Eight strictly correlated electrons in a super-Gaussian dot with a Gaussian core

In the continuous plane, eight electrons have a density ρ that is the sum of a part ∝ exp(−r²), holding 1, and a part ∝ exp(−r³/8), holding 7. Pairs at distance d repel with w = 1/d − 1/√(d² + 4). V is the least mean repulsion of any plan, a joint distribution of the 8 positions with density ρ.

Bounds on V are rounded outwards (lower ones down, upper ones up), and percentages come from the printed numbers unless stated otherwise.

A first bound uses only ∫r²ρ ≈ 1·1 + 7·2.64 ≈ 19.5. As Σ_{i<j} d² = 8Σ|r_i|² − |Σr_i|², the mean d² of the 28 pairs is at most (2/7)·19.5 ≈ 5.57, and since w is falling and convex in d², V is at least 28 times w at that d²: V ≥ 2.81.

Upper bounds. The mean number N(r) within r is 1, 2, … at r = 0.602, 0.882, 1.12, 1.36, 1.60, 1.87, 2.23. Cut ρ into 1600 thin annuli of equal weight, deal them into 200 equally likely configurations, optimize each one's angles and rotate it at random. Placing electrons at N(r) = t, 1 + t, 2 + t, … for 0 < t < 1 gives V ≤ 5.2929, the zigzag t, 2 − t, 2 + t, 4 − t, 4 + t, … gives 5.2281, and annealing the deal gives 5.2086 (4 s).

Lower bounds. Suppose w ≥ g = u(r) + u(r′) + Σ_{l≤L} K_l(r, r′) cos lθ at all radii and mutual angles θ, where each kernel K_l is positive semidefinite. Summed over all pairs and self-pairs, its term is a sum of squared multipole moments, which average at least those of ρ (zero for l > 0). So V ≥ 7∫ρu + ½∬ρρK₀ − ½Σ∫ρK_l(r, r). A semidefinite program finds g in 18 radial splines, and interval arithmetic checks it everywhere, lowering it slightly where needed. Gaps to the best plan are relative to its repulsion:
L | unknowns | V ≥ | gap | time | g at r = r′ = 1.4
0 | 171 | 2.8404 | 45% | 3 s | 0.0665
1 | 342 | 4.4072 | 15% | 7 s | 0.1454 + 0.1163 cos θ
2 | 513 | 4.9972 | 4.1% | 7 s | 0.2099 + 0.2107 cos θ + 0.0673 cos 2θ
3 | 684 | 5.1745 | 0.65% | 9 s | 0.2520 + 0.2740 cos θ + 0.1126 cos 2θ + 0.0316 cos 3θ
4 | 855 | 5.1971 | 0.22% | 11 s | 0.2721 + 0.3046 cos θ + 0.1366 cos 2θ + 0.0478 cos 3θ + 0.0102 cos 4θ
6 | 1197 | 5.1973 | 0.22% | 14 s | 0.2725 + 0.3054 cos θ + 0.1373 cos 2θ + 0.0481 cos 3θ + 0.0102 cos 4θ + 0.0001 cos 5θ + 0.0001 cos 6θ

So 5.1973 ≤ V ≤ 5.2086. What follows is uncertified. In the best plan, multipole fluctuations account for 8% of the unrounded gap (l = 0), 20% (l = 1), 5% (l = 2) and 5% (l = 3). The rest is any other l, w − g on the plan's pairs, and discretization.

The bound's derivative approximates the Kantorovich potential v = δV/δρ; a trap −v would balance the repulsion. The last three columns are averages over the best plan, for an electron at r and for the count within r:
r | N(r) | ρ | v − v(2.8) | outward force | distance to nearest neighbour | count's variance
0.26 | 0.20 | 0.91 | 2.28 | 0.41 | 1.1 | 0.16
0.46 | 0.60 | 0.87 | 2.16 | 0.71 | 1.2 | 0.24
0.71 | 1.36 | 0.78 | 1.94 | 1.0 | 1.2 | 0.23
0.91 | 2.11 | 0.70 | 1.72 | 1.2 | 1.2 | 0.41
1.1 | 2.90 | 0.62 | 1.48 | 1.3 | 1.2 | 0.13
1.3 | 3.76 | 0.53 | 1.23 | 1.2 | 1.3 | 0.22
1.4 | 4.19 | 0.48 | 1.11 | 1.2 | 1.3 | 0.39
1.6 | 5.01 | 0.39 | 0.875 | 1.1 | 1.3 | 0.76
1.8 | 5.76 | 0.31 | 0.667 | 0.98 | 1.4 | 0.27
2.1 | 6.68 | 0.20 | 0.405 | 0.77 | 1.6 | 0.39
2.4 | 7.32 | 0.11 | 0.200 | 0.59 | 1.8 | 0.47
2.8 | 7.78 | 0.040 | 0 | 0.41 | 2.1 | 0.20

How closely the rounded series for g follow w at r = r′ = 1.4:
θ | w | L = 1 | L = 2 | L = 4 | L = 6
15° | 2.2443 | 0.2577 | 0.4717 | 0.7235 | 0.7255
30° | 0.9098 | 0.2461 | 0.4260 | 0.5991 | 0.6003
45° | 0.4925 | 0.2276 | 0.3589 | 0.4435 | 0.4442
60° | 0.3047 | 0.2036 | 0.2816 | 0.3032 | 0.3035
75° | 0.2061 | 0.1755 | 0.2061 | 0.2039 | 0.2038
90° | 0.1497 | 0.1454 | 0.1426 | 0.1457 | 0.1453
105° | 0.1156 | 0.1153 | 0.0971 | 0.1139 | 0.1136
120° | 0.0943 | 0.0873 | 0.0709 | 0.0942 | 0.0942
150° | 0.0725 | 0.0447 | 0.0611 | 0.0715 | 0.0716
180° | 0.0665 | 0.0291 | 0.0665 | 0.0665 | 0.0665

Each program's dual is a relaxed pair distribution. In any plan 8 + 2⟨Σ_{i<j} cos lθ⟩ is a mean square, but these distributions need to keep it nonnegative only for l ≤ L:
l | L = 1 | L = 2 | L = 4 | L = 6 | plan
1 | 0.5 | 0.1 | 0.05 | 0.04 | 0.1
2 | −42 | 2.3 | 1.5 | 1.6 | 1.7
3 | 28 | −30 | 2.7 | 2.8 | 2.0
4 | 45 | 33 | 0.8 | 0.7 | 0.4
5 | −20 | 7 | 7 | 9 | 7
6 | −15 | 28 | 24 | 25 | 20

Some of the plan's configurations, as radii and angles from the outermost, with their repulsion before rounding:
3.2 at 0°, 2.4 at 78°, 1.4 at 254°, 1.4 at 187°, 1.2 at 321°, 1.1 at 121°, 0.96 at 35°, 0.19 at 236°: repulsion 4.99
2.4 at 0°, 2.3 at 72°, 1.5 at 250°, 1.5 at 182°, 1.1 at 313°, 1.1 at 119°, 0.80 at 35°, 0.32 at 217°: repulsion 5.22
2.3 at 0°, 2.1 at 71°, 1.7 at 247°, 1.6 at 179°, 1.2 at 309°, 1.0 at 119°, 0.73 at 30°, 0.42 at 222°: repulsion 5.28
2.3 at 0°, 1.9 at 69°, 1.9 at 242°, 1.6 at 175°, 1.3 at 304°, 0.90 at 118°, 0.69 at 20°, 0.50 at 227°: repulsion 5.28
2.3 at 0°, 2.0 at 123°, 1.7 at 292°, 1.6 at 190°, 1.3 at 60°, 0.81 at 244°, 0.68 at 348°, 0.57 at 131°: repulsion 5.27